Three spins coupled to two boson modes

X and Z are Pauli matrices, a string is a product of them, and a₁ and a₂ annihilate bosons. Enclose the lowest eigenvalue E₀ of
  (a) H = −3X₁ − 2X₂ − X₃ + a₁†a₁ + (a₁ + a₁†)(Z₁ + 2Z₂ + 2Z₃) + 2a₂†a₂ + (a₂ + a₂†)(Z₁ + 2Z₃)
  (b) H = −4X₁ − 2X₂ − 2X₃ + a₁†a₁ + (a₁ + a₁†)(2Z₁ + Z₂ + Z₃) + a₂†a₂ + (a₂ + a₂†)(Z₁ + Z₃)
  (c) H = −2X₁ − 2X₂ − 2X₃ + 4a₁†a₁ + (a₁ + a₁†)(2Z₁ + Z₂ + Z₃) + a₂†a₂ + (a₂ + a₂†)(−Z₁ − Z₃)
  (d) H = −3X₁ − 3X₂ − 2X₃ + a₁†a₁ + (a₁ + a₁†)(Z₁ + 2Z₂ + 2Z₃) + 2a₂†a₂ + (a₂ + a₂†)(Z₁ + 2Z₃)

Bounds are rounded outwards (lower ones down, upper ones up). Percentages come from the rounded numbers as printed.

(a) A mode of frequency ω that couples to a spin operator Q has ωa†a + (a + a†)Q = ω(a + Q/ω)†(a + Q/ω) − Q²/ω. The first term is nonnegative, and is dropped. Here Q²/ω is
  (Z₁ + 2Z₂ + 2Z₃)²/1 = 9 + 4Z₁Z₂ + 4Z₁Z₃ + 8Z₂Z₃, for a₁
  (Z₁ + 2Z₃)²/2 = 5/2 + 2Z₁Z₃, for a₂
so H ≥ −23/2 + K, with K = −3X₁ − 2X₂ − X₃ − 4Z₁Z₂ − 6Z₁Z₃ − 8Z₂Z₃. On any set of mutually anticommuting strings P, Σ⟨P⟩² ≤ 1, because the operator Σ⟨P⟩P has the mean Σ⟨P⟩² and squares to that same number. These inequalities can be added with weights. The weighted sets
  4 × {X₁, Z₁Z₂}
  5 × {X₁, Z₁Z₃}
  1 × {X₃, Z₁Z₃}
  6 × {X₂, Z₂Z₃}
  2 × {X₃, Z₂Z₃}
add up to 9⟨X₁⟩² + 6⟨X₂⟩² + 3⟨X₃⟩² + 4⟨Z₁Z₂⟩² + 6⟨Z₁Z₃⟩² + 8⟨Z₂Z₃⟩² ≤ 18. By Cauchy–Schwarz, with each squared coupling divided by its coefficient in that sum,
  ⟨K⟩² ≤ 18·(9/9 + 4/6 + 1/3 + 16/4 + 36/6 + 64/8) = 360,
so E₀ ≥ −23/2 − 6√10 ≥ −30.4737.

For an upper bound, give the spins (⟨Z⟩, ⟨X⟩) = (0.96, 0.28), (1, 0), (1, 0), so that ⟨Q⟩ is 4.96 for a₁ and 2.96 for a₂. A coherent state with a = −⟨Q⟩/ω adds −⟨Q⟩²/ω, and ⟨H⟩ = −3·0.28 − 24.6016 − 0.5·8.7616 = −29.8224.

Hence −30.4737 ≤ E₀ ≤ −29.8224, a gap of 2.2% of the trial energy's depth below the mean over all spin states with no bosons (at 0).

(b) Here Q²/ω is
  (2Z₁ + Z₂ + Z₃)²/1 = 6 + 4Z₁Z₂ + 4Z₁Z₃ + 2Z₂Z₃, for a₁
  (Z₁ + Z₃)²/1 = 2 + 2Z₁Z₃, for a₂
so H ≥ −8 + K, with K = −4X₁ − 2X₂ − 2X₃ − 4Z₁Z₂ − 6Z₁Z₃ − 2Z₂Z₃. The weighted sets
  3 × {X₁, Z₁Z₂}
  1 × {X₂, Z₁Z₂}
  3 × {X₁, Z₁Z₃}
  3 × {X₃, Z₁Z₃}
  2 × {X₂, Z₂Z₃}
add up to 6⟨X₁⟩² + 3⟨X₂⟩² + 3⟨X₃⟩² + 4⟨Z₁Z₂⟩² + 6⟨Z₁Z₃⟩² + 2⟨Z₂Z₃⟩² ≤ 12. By Cauchy–Schwarz,
  ⟨K⟩² ≤ 12·(16/6 + 4/3 + 4/3 + 16/4 + 36/6 + 4/2) = 208,
so E₀ ≥ −8 − 4√13 ≥ −22.4223.

For an upper bound, give the spins (⟨Z⟩, ⟨X⟩) = (−0.96, 0.28), (−0.96, 0.28), (−0.96, 0.28), so that ⟨Q⟩ is −3.84 for a₁ and −1.92 for a₂. Then ⟨H⟩ = −4·0.28 − 2·0.28 − 2·0.28 − 14.7456 − 3.6864 = −20.672.

Hence −22.4223 ≤ E₀ ≤ −20.672, a gap of 8.5% of the trial energy's depth below the mean over all spin states with no bosons (at 0).

(c) Here Q²/ω is
  (2Z₁ + Z₂ + Z₃)²/4 = 3/2 + Z₁Z₂ + Z₁Z₃ + (1/2)Z₂Z₃, for a₁
  (−Z₁ − Z₃)²/1 = 2 + 2Z₁Z₃, for a₂
so H ≥ −7/2 + K, with K = −2X₁ − 2X₂ − 2X₃ − Z₁Z₂ − 3Z₁Z₃ − (1/2)Z₂Z₃. The weighted sets
  2 × {X₂, Z₁Z₂}
  3 × {X₁, Z₁Z₃}
  3 × {X₃, Z₁Z₃}
  1 × {X₂, Z₂Z₃}
add up to 3⟨X₁⟩² + 3⟨X₂⟩² + 3⟨X₃⟩² + 2⟨Z₁Z₂⟩² + 6⟨Z₁Z₃⟩² + ⟨Z₂Z₃⟩² ≤ 9. By Cauchy–Schwarz,
  ⟨K⟩² ≤ 9·(4/3 + 4/3 + 4/3 + 1/2 + 9/6 + (1/4)/1) = 225/4,
so E₀ ≥ −11.

For an upper bound, give the spins (⟨Z⟩, ⟨X⟩) = (−0.96, 0.28), (−0.6, 0.8), (−0.96, 0.28), so that ⟨Q⟩ is −3.48 for a₁ and 1.92 for a₂. Then ⟨H⟩ = −2·0.28 − 2·0.8 − 2·0.28 − 0.25·12.1104 − 3.6864 = −9.434.

Hence −11 ≤ E₀ ≤ −9.434, a gap of 17% of the trial energy's depth below the mean over all spin states with no bosons (at 0).

(d) Here Q²/ω is
  (Z₁ + 2Z₂ + 2Z₃)²/1 = 9 + 4Z₁Z₂ + 4Z₁Z₃ + 8Z₂Z₃, for a₁
  (Z₁ + 2Z₃)²/2 = 5/2 + 2Z₁Z₃, for a₂
so H ≥ −23/2 + K, with K = −3X₁ − 3X₂ − 2X₃ − 4Z₁Z₂ − 6Z₁Z₃ − 8Z₂Z₃. The weighted sets
  4 × {X₁, Z₁Z₂}
  3 × {X₁, Z₁Z₃}
  3 × {X₃, Z₁Z₃}
  7 × {X₂, Z₂Z₃}
  1 × {X₃, Z₂Z₃}
add up to 7⟨X₁⟩² + 7⟨X₂⟩² + 4⟨X₃⟩² + 4⟨Z₁Z₂⟩² + 6⟨Z₁Z₃⟩² + 8⟨Z₂Z₃⟩² ≤ 18. By Cauchy–Schwarz,
  ⟨K⟩² ≤ 18·(9/7 + 9/7 + 4/4 + 16/4 + 36/6 + 64/8) = 2718/7,
so E₀ ≥ −31.2050.

For an upper bound, give the spins (⟨Z⟩, ⟨X⟩) = (−0.96, 0.28), (−0.96, 0.28), (−1, 0), so that ⟨Q⟩ is −4.88 for a₁ and −2.96 for a₂. Then ⟨H⟩ = −3·0.28 − 3·0.28 − 23.8144 − 0.5·8.7616 = −29.8752.

Hence −31.2050 ≤ E₀ ≤ −29.8752, a gap of 4.5% of the trial energy's depth below the mean over all spin states with no bosons (at 0).